Beyond T2 with three-electron density matrices: 6-chlorofulvene (C₆H₅Cl) with C1–H1 at 1.6 Å, (6e, 6o)

The model geometry is planar Cs, with these bond lengths in Å: C1–C2 1.34; C1–C5 1.46; C2–C3 1.45; C3–C4 1.34; C4–C5 1.46; C5–C6 1.34; C6–Cl 1.70; C1–H1 1.07; C2–H2 1.07; C3–H3 1.07; C4–H4 1.07; C6–H5 1.08. Angles: C5–C1–C2 108°, C3–C2–C1 109°, C6–C5–C1 129°, Cl–C6–C5 124°, H1–C1–C2 128°, H2–C2–C1 127°, H3–C3–C2 124°, H4–C4–C5 124°, H5–C6–C5 122°. Dihedral: Cl–C6–C5–C1 0°. From there C1–H1 is set to 1.6 Å, the pieces moving rigidly. H is the Coulomb Hamiltonian of 6 electrons in the 6 natural orbitals of a ¹A′ CASSCF/6-31G solution, with 26 inner orbitals (22 a′, 4 a″) kept full. This finite model is defined by its integrals in double precision, and its lower bounds say nothing about the continuum.

Orbitals (Cs labels; main atomic weights):
1 (a′): σ(C1–C5); C5 2p 40%, C1 2p 33%
2 (a′): σ(C1–H1); H1 1s 47%, C1 2p 38%
3 (a″): π(C1–C2); C1 2p 50%, C2 2p 44%
4 (a″): π*(C1–C2); C1 2p 47%, C2 2p 45%
5 (a′): σ*(C1–H1); H1 1s 52%, C1 2p 30%
6 (a′): σ*(C1–C5); C1 2p 36%, C5 2p 29%, C5 2s 18%

The determinant Φ with occupations |222000⟩ lies at −689.3372 hartree. E is H's lowest singlet eigenvalue, in millihartree (mEh) from there, and −E will be called the correlation energy. How much of the gap that the two-electron conditions leave do the four three-electron conditions close, and which of them matter?

Energy bounds are rounded outwards (lower ones down, upper ones up). The gaps and percentages that follow come from the printed numbers.

⟨H⟩ is linear in the one- and two-electron density matrices (the moments), so its minimum under conditions that every state obeys is a lower bound, here certified in interval arithmetic. The minimizing moments are called the optimum. With annihilators a, occupations n = a†a and their total N, ⟨B†B⟩ ≥ 0 for any linear combination B of monomials aa (D), a†a† (Q) or a†a (G). For aaa (T1) or a†aa (T2), the three-electron terms cancel in ⟨B†B + BB†⟩ ≥ 0. The moments are spin-invariant, and obey the sum rules ⟨X(N − 6)⟩ = ⟨XS_z⟩ = 0 for X = 1 or a†a.

Full CI (95 ¹A′ functions) gives a state Ψ with the leading weights |222000⟩ 0.910, |220200⟩ 0.036, |202020⟩ 0.035, |211110⟩ 0.0061, |022002⟩ 0.0052, |121101⟩ 0.0022. Ψ proves E ≤ −86.7487 and is numerically exact, so a lower bound's gap to that is its own slack. With two-electron moments alone:
conditions | E ≥ | gap | gap over −E | seconds
DQG | −92.73 | 5.9813 | 6.9% | 0.09
DQG+T1 | −87.982 | 1.2333 | 1.4% | 0.2
DQG+T1+T2 | −86.953 | 0.2043 | 0.24% | 0.8

T1 and T2 each ask only that a sum of two squares be positive. With three-electron moments as further unknowns, each square can be held positive alone: ⟨B†B⟩ ≥ 0 for B of type aaa (D3) and a†a†a† (Q3), which add up to T1, and a†aa (E3) and a†a†a (F3), which add up to T2. The sum rules, now also with X = a†a†aa, tie the 20 electron triples to the 15 pairs. The unknowns grow from 204 to 1,579, and the new conditions are matrices of these sizes, by spatial symmetry.
operators | a′ | a″
D3, Q3, spin 1/2 | 36 | 34
D3, Q3, spin 3/2 | 8 | 12
E3, F3, spin 1/2 | 112 | 104
E3, F3, spin 3/2 | 44 | 46

Each line below adds some of them to DQG+T1+T2. An eigenvalue is the least value of a condition's mean square over B with coefficients of norm 1, and the last column has those below −10⁻⁵ of the conditions left out, at the optimum found. That optimum is uncertified. Its three-electron moments do not enter ⟨H⟩ and need not be unique, so one violated inequality can sometimes be mended at no cost, even where the whole condition cannot.
added | E ≥ | gap over −E | share of the DQG+T1+T2 gap closed | seconds | eigenvalues
D3 and Q3 | −86.9461 | 0.23% | 3.4% | 5.0 | E3 −0.0011, F3 −0.0012
E3 | −86.7714 | 0.026% | 89% | 5.4 | Q3 −0.00015, F3 −0.00020
F3 | −86.7728 | 0.028% | 88% | 5.6 | D3 −0.00020, E3 −0.00028
E3 and F3 | −86.7535 | 0.0055% | 98% | 7.5 | –
all four | −86.7532 | 0.0052% | 98% | 7.9 | –

With D3 and Q3, the optimum violates F3, for example on orbitals 1 [σ(C1–C5)], 2 [σ(C1–H1)] and 6 [σ*(C1–C5)]. Take B₁ = a†₂↑a†₆↑a₁↓ and B₂ = a†₁↑a†₂↑a₆↓.
rounded mean of | Ψ | optimum
B₁†B₁ = n₁↓(1−n₂↑)(1−n₆↑) = n₁↓ − n₁↓n₂↑ − n₁↓n₆↑ + n₁↓n₂↑n₆↑ | 0.03995 | 0.04018
B₂†B₂ = (1−n₁↑)(1−n₂↑)n₆↓ | 0.00030 | 0.00020
B₁†B₂ = (1−n₂↑)a†₁↑a†₁↓a₆↓a₆↑ | −0.00334 | −0.00311
In the last column the cross term's size exceeds the Cauchy–Schwarz limit √(0.04018×0.00020) = 0.00283. For B = B₁ + 11B₂, ⟨B†B⟩ = 0.04018 + 121×0.00020 − 22×0.00311 = −0.00404, against 0.00277 in Ψ. T2 lets this pass, because the optimum's ⟨BB†⟩ is about 113, which makes up for it. Imposing this 2×2 block alone gains next to nothing.

The optima can be compared with Ψ. In this selection, n with no arrow counts both spins, and S is an orbital's spin.
rounded mean of | Ψ | all four | DQG+T1+T2 | DQG
n₁ | 1.982 | 1.982 | 1.982 | 1.979
n₂ | 1.917 | 1.917 | 1.917 | 1.914
n₃ | 1.915 | 1.915 | 1.914 | 1.907
n₄ | 0.086 | 0.086 | 0.086 | 0.093
n₅ | 0.083 | 0.083 | 0.084 | 0.088
n₆ | 0.017 | 0.017 | 0.017 | 0.020
a†₄↑a†₄↓a₃↓a₃↑ | −0.191 | −0.191 | −0.191 | −0.200
a†₅↑a†₅↓a₂↓a₂↑ | −0.188 | −0.188 | −0.188 | −0.195
a†₆↑a†₆↓a₁↓a₁↑ | −0.075 | −0.075 | −0.075 | −0.085
S₄·S₅ | −0.005 | −0.005 | −0.005 | −0.002
S₂·S₃ | −0.005 | −0.005 | −0.005 | −0.003

So −86.7532 ≤ E ≤ −86.7487. The three-electron conditions divide the gap by about 0.2043/0.0045 = 45, for 9.9 times the run time.